Glauber dynamics of a soft Widom–Rowlinson mixture on the martini lattice

Every site of the martini lattice, a honeycomb with every second site replaced by a triangle (each triangle site has 2 triangle bonds and 1 linking bond; each lone site has 3 linking bonds) has a particle A or B, or none (0). A configuration's weight has a factor 1/3 per triangle bond that joins A to B, 0 per linking bond that joins A to B and 2/3 per particle on triangle sites. At rate 1 each site is redrawn given the rest. Bound the generator's least nonzero decay rate Δ, for all large periodic systems whose sides are multiples of 6 cells.

All bounds and ranges are rounded outwards (lower limits down, upper ones up). The percentage width comes from the printed bounds.

Dobrushin's bound. A one-site difference between two coupled copies heals at rate 1. It spreads to a neighbour no faster than its influence, the total variation by which it changes that neighbour's law. So Δ ≥ 1 − Σ influence. Throughout, outside neighbours are treated as independent, even if shared or adjacent, which only adds cases. A site's law, as one neighbour (the partner) changes, with one row for each value of its odds, up to symmetry:
other neighbours | odds A:0:B without the partner | odds if the partner is A, 0, B | influence
triangle site, triangle bond:
triangle 0, linking 0 | 2:3:2 | 6:9:2, 2:3:2, 2:9:6 | 4/17
triangle A, linking A | 2:3:0 | 2:3:0, 2:3:0, 2:9:0 | 12/55
triangle A, linking B | 0:9:2 | 0:27:2, 0:9:2, 0:9:2 | 36/319
triangle A, linking 0 | 6:9:2 | 18:27:2, 6:9:2, 2:9:2 | 140/611
triangle site, linking bond:
triangle AB | 2:9:2 | 2:9:0, 2:9:2, 0:9:2 | 2/11
triangle 00 | 2:3:2 | 2:3:0, 2:3:2, 0:3:2 | 2/5
triangle A0 | 6:9:2 | 2:3:0, 6:9:2, 0:9:2 | 2/5
triangle AA | 18:27:2 | 2:3:0, 18:27:2, 0:27:2 | 2/5
lone site, linking bond:
linking AB | 0:1:0 | 0:1:0, 0:1:0, 0:1:0 | 0
linking 00 | 1:1:1 | 1:1:0, 1:1:1, 0:1:1 | 1/2
linking AA | 1:1:0 | 1:1:0, 1:1:0, 0:1:0 | 1/2
Here weighting triangle and lone sites 6:7 multiplies each term by the neighbour's weight over the site's, and 1 − max(2·4/17 + (7/6)·1/2, (18/7)·2/5) is about −0.054, so it fails.

Pairs. Minus the generator is a sum H of projectors hₓ = 1 − (conditional average over site x), which commute unless adjacent, so H² ≥ H + Σ{h,h′} over bonds. Also {h,h′} ≥ −c(th + h′/t) for any t > 0, with c the two sites' maximal correlation given the rest. The largest distinct values:
bond | their odds without each other | joint weights | c²
triangle | 2:3:0, 0:3:2 | [[0,18,4], [0,27,18], [0,0,0]] | 216²/(22·45·45·22) = 0.0476
triangle | 2:3:0, 2:9:6 | [[4,18,4], [6,27,18], [0,0,0]] | 48/1105
triangle | 6:9:2, 2:9:6 | [[36,162,36], [54,243,162], [4,54,36]] | 0.0430
triangle | 2:3:2, 2:3:2 | [[12,18,4], [18,27,18], [4,18,12]] | 16/289
linking | 18:27:2, 0:1:1 | [[0,18,0], [0,27,27], [0,2,2]] | 9/47
linking | 6:9:2, 1:1:1 | [[6,6,0], [9,9,9], [0,2,2]] | 0.155
linking | 6:9:2, 0:1:1 | [[0,6,0], [0,9,9], [0,2,2]] | 3/17
linking | 2:3:2, 1:1:1 | [[2,2,0], [3,3,3], [0,2,2]] | 1/5
So c ≤ 4/17 on triangle bonds and 0.4473 on linking bonds. Then weighting triangle and lone sites 3:4 multiplies each term by the neighbour's weight over the site's, and 1 − max(2·4/17 + (4/3)·0.4473, (9/4)·0.4473) is about −0.067, so it fails.

The coefficient of h may depend on the other sites, which h leaves alone. An exact check shows {h,h′} + ah + a′h′ ≥ 0 with these a, listed by the site's odds without its partner, for partner A, 0, B (a dash where h vanishes):
triangle site, triangle bond: 2:3:0 → 0.228, 0.061, 0.738; 6:9:2 → 0.192, 0.165, 0.364; 2:3:2 → 0.26, 0.217, 0.26; 2:9:0 → −0.13, 0.15, 0.592; 2:9:6 → 0.364, 0.165, 0.192; 0:9:2 → 0.592, 0.15, −0.13; 0:3:2 → 0.738, 0.061, 0.228
lone site, linking bond: 1:1:0 → 0.314, 0.333, –; 1:1:1 → 0.295, 0.321, 0.295; 0:1:1 → –, 0.333, 0.314
triangle site, linking bond: 18:27:2 → 0.505, 0.578, −0.222; 6:9:2 → 0.672, 0.536, 0.074; 2:9:2 → 0.354, 0.234, 0.354; 2:3:2 → 0.839, 0.528, 0.839; 2:9:6 → 0.074, 0.536, 0.672; 2:27:18 → −0.222, 0.578, 0.505
Over its bonds, a site's a add up, for example, to 0.165 + 0.26 + 0.536 = 0.961 amid triangle A0, linking 0 (triangle); 2·0.061 + 0.839 = 0.961 amid triangle 00, linking A (triangle); 2·0.217 + 0.528 = 0.962 amid triangle 00, linking 0 (triangle); 0.165 + 0.26 + 0.536 = 0.961 amid triangle 0B, linking 0 (triangle); 2·0.333 + 0.295 = 0.961 amid linking A00 (lone); 3·0.321 = 0.963 amid linking 000 (lone); 0.295 + 2·0.333 = 0.961 amid linking 00B (lone). The largest possible sum is 0.963, so Δ ≥ 0.037.

Clusters. A semidefinite program shares the products in H² among the bonds and the connected sets of k sites, so that each set's Σb{h,h′} + Σah is ≥ 0 for every boundary. Then Δ ≥ 1 − Σa, summed over the sets that contain a site.
k | shapes | boundary cases | Δ ≥ (each a constant) | Δ ≥ (each a depends on the neighbours) | unknowns in the latter | seconds
2 | 2 | 52 | fails (≈ −0.045) | 0.0399 | 46 | 0.07
3 | 3 | 209 | 0.114 | 0.188 | 154 | 0.8
Without the positive products of non-neighbours, k = 3 gives 0.0952.

Upper bound. Δ ≤ ⟨H²⟩/⟨H⟩ for any test function. Take Σεₓuₓ, with u = 1, 0, −1 on A, 0, B and ε of one sign, of size 3:4 on triangle and lone sites. With dₓ = hₓuₓ, the ratio is 1 + 2Σ_bonds Re(ε*ε′)⟨dd′⟩/Σ_sites |ε|²⟨d²⟩. Each average lies between its extremes over all boundary conditions of a surrounding patch:
patch | ⟨d²⟩ triangle | ⟨d²⟩ lone | ⟨dd′⟩ triangle | ⟨dd′⟩ linking | Δ ≤
6 sites (0.02 s) | 0.302 to 0.388 | 0.267 to 0.38 | −0.0804 to −0.0396 | −0.121 to −0.077 | 0.536
10 sites (0.06 s) | 0.318 to 0.349 | 0.29 to 0.309 | −0.0532 to −0.0437 | −0.104 to −0.081 | 0.430
12 sites (0.3 s) | 0.324 to 0.346 | 0.293 to 0.309 | −0.0528 to −0.0447 | −0.0933 to −0.085 | 0.403
Per cell, the last is 1 + (−54·0.0447 − 72·0.085)/(27·0.346 + 16·0.309). So 0.188 ≤ Δ ≤ 0.403, a width of 53% of the upper bound.